A wire network of six cells at flux 1/12 per square

· 1 2 3
· 4 5 ·
6 5 5 ·

Equal digits mark the unit squares of one cell, and thin wires follow the cells' outlines. With f = 1/12 flux quanta per square, bound the lowest eigenvalue λ of (−i d/ds − a)², where a is the vector potential along a wire and junctions are Kirchhoff. In a superconductor, λ sets the Little–Parks shift of Tc.

Bounds are rounded outwards (lower ones down, upper ones up). Percentages come from the printed bounds.

From the picture's lower left corner, the junctions are at A(2, 3), B(3, 3), C(1, 2), D(2, 2), E(3, 2), F(1, 1), G(1, 0). A ring of length P whose flux is δ from an integer costs at least (2πδ/P)². Share out each wire's kinetic energy among rings:

cells enclosed | wires | P | flux | level | share | share×level ≥
1 | AC AD CD | 4 | 1/12 | π²/576 | 3/10 | 0.0051
3 | BE BE′ | 4 | 1/12 | π²/576 | 1/2 | 0.0085
4 | CD CF DF | 4 | 1/12 | π²/576 | 1/10 | 0.0017
6 | FG FG′ | 4 | 1/12 | π²/576 | 2/5 | 0.0068
5, 6 | DE DF EG FG′ | 10 | 1/3 | π²/225 | 3/10 | 0.0131
1, 2, 3 | AB AC BE′ CD DE | 8 | 1/4 | π²/256 | 1/10 | 0.0038
1, 2, 4 | AB AC BE CF DE DF | 8 | 1/4 | π²/256 | 1/5 | 0.0077
2, 5, 6 | AB AD BE DF EG FG′ | 12 | 5/12 | 25π²/5184 | 1/10 | 0.0047
1, 2, 3, 4 | AB AC BE′ CF DE DF | 10 | 1/3 | π²/225 | 1/10 | 0.0043
1, 2, 4, 5 | AB AC BE CF EG FG | 10 | 1/2 | π²/100 | 1/10 | 0.0098
1, 2, 5, 6 | AB AC BE CD DF EG FG′ | 14 | 1/2 | π²/196 | 1/10 | 0.0050
1, 4, 5, 6 | AC AD CF DE EG FG′ | 12 | 1/2 | π²/144 | 1/10 | 0.0068
2, 3, 4, 5 | AB AD BE′ CD CF EG FG | 12 | 1/2 | π²/144 | 3/10 | 0.0205

No wire's shares may exceed 1 in all, and each wire collects share×level from every ring through it. The phase θ is for later.

wire | cells beside it | ℓ | θ = 2πf∫x dy | share used | cost per probability
AB | 2 | 1 | 0 | 1 | 0.0038 + 0.0077 + 0.0047 + 0.0043 + 0.0098 + 0.0050 + 0.0205 = 0.0558
AC | 1 | 2 | −π/6 | 1 | 0.0051 + 0.0038 + 0.0077 + 0.0043 + 0.0098 + 0.0050 + 0.0068 = 0.0425
AD | 1, 2 | 1 | −π/3 | 4/5 | 0.0051 + 0.0047 + 0.0068 + 0.0205 = 0.0371
BE | 2, 3 | 1 | −π/2 | 1 | 0.0085 + 0.0077 + 0.0047 + 0.0098 + 0.0050 = 0.0357
BE′ | 3 | 3 | −2π/3 | 1 | 0.0085 + 0.0038 + 0.0043 + 0.0205 = 0.0371
CD | 1, 4 | 1 | 0 | 9/10 | 0.0051 + 0.0017 + 0.0038 + 0.0050 + 0.0205 = 0.0361
CF | 4 | 1 | −π/6 | 9/10 | 0.0017 + 0.0077 + 0.0043 + 0.0098 + 0.0068 + 0.0205 = 0.0508
DE | 2, 5 | 1 | 0 | 4/5 | 0.0131 + 0.0038 + 0.0077 + 0.0043 + 0.0068 = 0.0357
DF | 4, 5 | 2 | −π/3 | 9/10 | 0.0017 + 0.0131 + 0.0077 + 0.0047 + 0.0043 + 0.0050 = 0.0365
EG | 5 | 4 | −π | 1 | 0.0131 + 0.0047 + 0.0098 + 0.0050 + 0.0068 + 0.0205 = 0.0599
FG | 5, 6 | 1 | −π/6 | 4/5 | 0.0068 + 0.0098 + 0.0205 = 0.0371
FG′ | 6 | 3 | 0 | 1 | 0.0068 + 0.0131 + 0.0047 + 0.0050 + 0.0068 = 0.0364

The cheapest wire bounds the whole, so λ ≥ 0.0357, set by BE and DE. From above, London's trial state has constant modulus. If its phase winds (0, 0, 0, 0, 0, 0) times around the cells, its loop currents 2πj obey Kirchhoff's equations, with lengths as resistances and winding − flux as the source:

4j₁ − j₂ − j₄ = −1/12
−j₁ + 4j₂ − j₃ − j₅ = −1/12
−j₂ + 4j₃ = −1/12
−j₁ + 4j₄ − 2j₅ = −1/12
−j₂ − 2j₄ + 8j₅ − j₆ = −1/4
−j₅ + 4j₆ = −1/12

Thus j ≈ (−0.05075, −0.05691, −0.03506, −0.06276, −0.05849, −0.03545), and Σj×(right side) ≈ 0.03470. Times 4π², over the total length 21, this gives λ ≤ 0.06524. The windings (0, 0, 0, 0, 1, 0) give the next-lowest value, 0.1431.

Solving on each wire gives an exact count. The levels below k² number Σ⌊kℓ/π⌋ plus the negative pivots of the Hermitian matrix with diagonal Σ cot kℓ and off-diagonals −Σexp(iθ)/sin kℓ.

Here every kℓ is below π, so only the pivots count.

k | pivots, A to G | count
0.2489 | 9.71, 7.25, 9.15, 8.79, 2.31, 4.10, 0.0026 | 0
0.249 | 9.70, 7.25, 9.15, 8.79, 2.31, 4.10, −0.0023 | 1

The count gives 0.061951 ≤ λ ≤ 0.062001. The rings reach 58% of that upper bound, and London's exceeds it by 5.2%.

The three methods at this and other fields:

flux f | rings' bound, best shares | λ | London's bound | windings
1/16 | 0.0212 | 0.0358 to 0.0359 | 0.0367 | (0, 0, 0, 0, 0, 0)
1/12 | 0.0377 | 0.061951 to 0.062001 | 0.0653 | (0, 0, 0, 0, 0, 0)
1/8 | 0.0605 | 0.106 to 0.107 | 0.115 | (0, 0, 0, 0, 1, 0)
3/16 | 0.0713 | 0.120 to 0.121 | 0.134 | (0, 0, 0, 0, 1, 0)
1/4 | 0.0780 | 0.164 to 0.165 | 0.226 | (0, 0, 0, 0, 1, 0)
3/8 | 0.123 | 0.255 to 0.256 | 0.432 | (0, 1, 0, 0, 1, 0)
1/2 | 0.137 | 0.278 to 0.279 | 0.466 | (0, 1, 0, 1, 1, 1)